Low levels of a sum of two powers, bounded by tangent power laws

In the continuum in three dimensions, H = −∇² + V(r) (ħ = 1, mass ½), with V(r) = r² − 15/√r. A level (n,ℓ) has n radial nodes and angular momentum ℓ. Bound (0,0), (0,1), (0,2), (1,1), (0,3), (1,2), (0,4), (2,1) and (1,3), with errors relative to each level's kinetic energy.

Bounds are rounded outwards (lower ones down, upper ones up). Errors and gaps come from the printed numbers.

Here V′ = 7.5/r^(3/2) + 2r is positive, and V″ = 2 − 11.25/r^(5/2). If V is a convex function of h(r), each tangent c + a h lies below V and bounds every level from below, by min–max. Concavity gives upper bounds. Any contact radius t is valid. The tables round the best t, and give the tangent's a and c, the level in the potential a h, and the bound that results. Errors are measured from the middle of the node count's intervals, in the last table.

For h = −1/r, rV″ + 2V′ = 3.75/r^(3/2) + 6r is positive, so V is convex in h. Then a = 7.5√t + 2t³ and c = 3t² − 7.5/√t. The Coulomb levels give E ≥ c − 0.25a²/N², with N = n + ℓ + 1. This is best where t³V′ = 7.5t^(3/2) + 2t⁴ equals 2N².
level | N | t | a | c | level of a h | lower | error
(0,0) | 1 | 0.41 | 4.9402 | −11.2087 | −6.1014 | −17.32 | 26%
(0,1) | 2 | 0.92 | 8.751 | −5.280 | −4.786 | −10.07 | 19%
(0,2) | 3 | 1.34 | 13.4941 | −1.0922 | −5.0581 | −6.16 | 17%
(1,1) | 3 | 1.34 | 13.4941 | −1.0922 | −5.0581 | −6.16 | 43%
(0,3) | 4 | 1.67 | 19.007 | 2.563 | −5.645 | −3.09 | 15%
(1,2) | 4 | 1.67 | 19.007 | 2.563 | −5.645 | −3.09 | 39%
(0,4) | 5 | 1.96 | 25.56 | 6.168 | −6.533 | −0.37 | 14%
(2,1) | 4 | 1.67 | 19.007 | 2.563 | −5.645 | −3.09 | 56%
(1,3) | 5 | 1.96 | 25.56 | 6.168 | −6.533 | −0.37 | 35%

For h = r², rV″ − V′ = −18.75/r^(3/2) is negative, so V is concave in h. Then a = 3.75/t^(5/2) + 1 and c = −18.75/√t. The oscillator gives E ≤ c + M√a, with M = 4n + 2ℓ + 3. This is best where t³V′ = 7.5t^(3/2) + 2t⁴ equals 0.5M².
level | M | t | a | c | level of a h | upper | error
(0,0) | 3 | 0.67 | 11.2057 | −22.907 | 10.042 | −12.86 | 49%
(0,1) | 5 | 1.14 | 3.7025 | −17.561 | 9.621 | −7.94 | 23%
(0,2) | 7 | 1.51 | 2.3384 | −15.259 | 10.704 | −4.55 | 12%
(1,1) | 9 | 1.82 | 1.83918 | −13.898 | 12.205 | −1.69 | 27%
(0,3) | 9 | 1.82 | 1.83918 | −13.898 | 12.205 | −1.69 | 7.3%
(1,2) | 11 | 2.1 | 1.58679 | −12.939 | 13.856 | 0.92 | 17%
(0,4) | 11 | 2.1 | 1.58679 | −12.939 | 13.856 | 0.92 | 4.8%
(2,1) | 13 | 2.3 | 1.4674 | −12.363 | 15.748 | 3.39 | 23%
(1,3) | 13 | 2.3 | 1.4674 | −12.363 | 15.748 | 3.39 | 12%

For h = −1/√r, rV″ + 3V′/2 = 5r is positive, so V is convex in h. Then a = 15 + 4t^(5/2) and c = 5t². By scaling, E ≥ c + ε a^(4/3), where ε is a node-count bound for −∇² − 1/√r.
level | ε | t | a | c | level of a h | lower | error
(0,0) | −0.43805 | 0.47 | 15.6058 | 1.105 | −17.083 | −15.98 | 3.7%
(0,1) | −0.28662 | 0.97 | 18.7067 | 4.705 | −14.233 | −9.53 | 8.4%
(0,2) | −0.22151 | 1.38 | 23.949 | 9.522 | −15.291 | −5.77 | 10%
(1,1) | −0.20981 | 1.47 | 25.480 | 10.805 | −15.731 | −4.93 | 24%
(0,3) | −0.18401 | 1.71 | 30.295 | 14.621 | −17.378 | −2.76 | 9.9%
(1,2) | −0.17682 | 1.78 | 31.9087 | 15.842 | −17.895 | −2.06 | 24%
(0,4) | −0.15918 | 1.99 | 37.3456 | 19.801 | −19.870 | −0.07 | 9.3%
(2,1) | −0.16942 | 1.87 | 34.12776 | 17.4845 | −18.7546 | −1.28 | 34%
(1,3) | −0.15424 | 2.1 | 40.5628 | 22.050 | −21.496 | 0.55 | 24%

A validated node count gives the true levels. They are shown with the gap between the best bounds above, the uncertified kinetic energy and mean radius, and the local power 1 + rV″/V′ there:
level | E between | envelope gap | ⟨T⟩ | ⟨r⟩ | power
(0,0) | −15.759 and −15.758 | 52% | 5.95 | 0.577 | −0.34
(0,1) | −9.099 and −9.098 | 31% | 5.14 | 1.05 | 0.08
(0,2) | −5.221 and −5.220 | 22% | 5.50 | 1.44 | 0.50
(1,1) | −3.420 and −3.419 | 50% | 6.42 | 1.65 | 0.71
(0,3) | −2.145 and −2.144 | 17% | 6.20 | 1.76 | 0.81
(1,2) | −0.308 and −0.307 | 42% | 7.18 | 1.92 | 0.94
(0,4) | 0.582 and 0.583 | 14% | 7.02 | 2.03 | 1.03
(2,1) | 1.495 and 1.496 | 57% | 8.14 | 2.09 | 1.07
(1,3) | 2.453 and 2.454 | 35% | 8.01 | 2.17 | 1.12

Of the eight steps between these levels in order of energy, the envelopes prove (0,0) < (0,1) and (0,1) < (0,2). Convexity in −1/r itself (Baumgartner–Grosse–Martin) puts (1,1) above (0,2), (1,2) above (0,3), (2,1) above (1,2) and (1,3) above (0,4), in fact by 1.8, 1.8, 1.8 and 1.9. Concavity in r² puts (1,1) below (0,3), (1,2) below (0,4) and (2,1) below (1,3), in fact by 1.3, 0.89 and 0.96.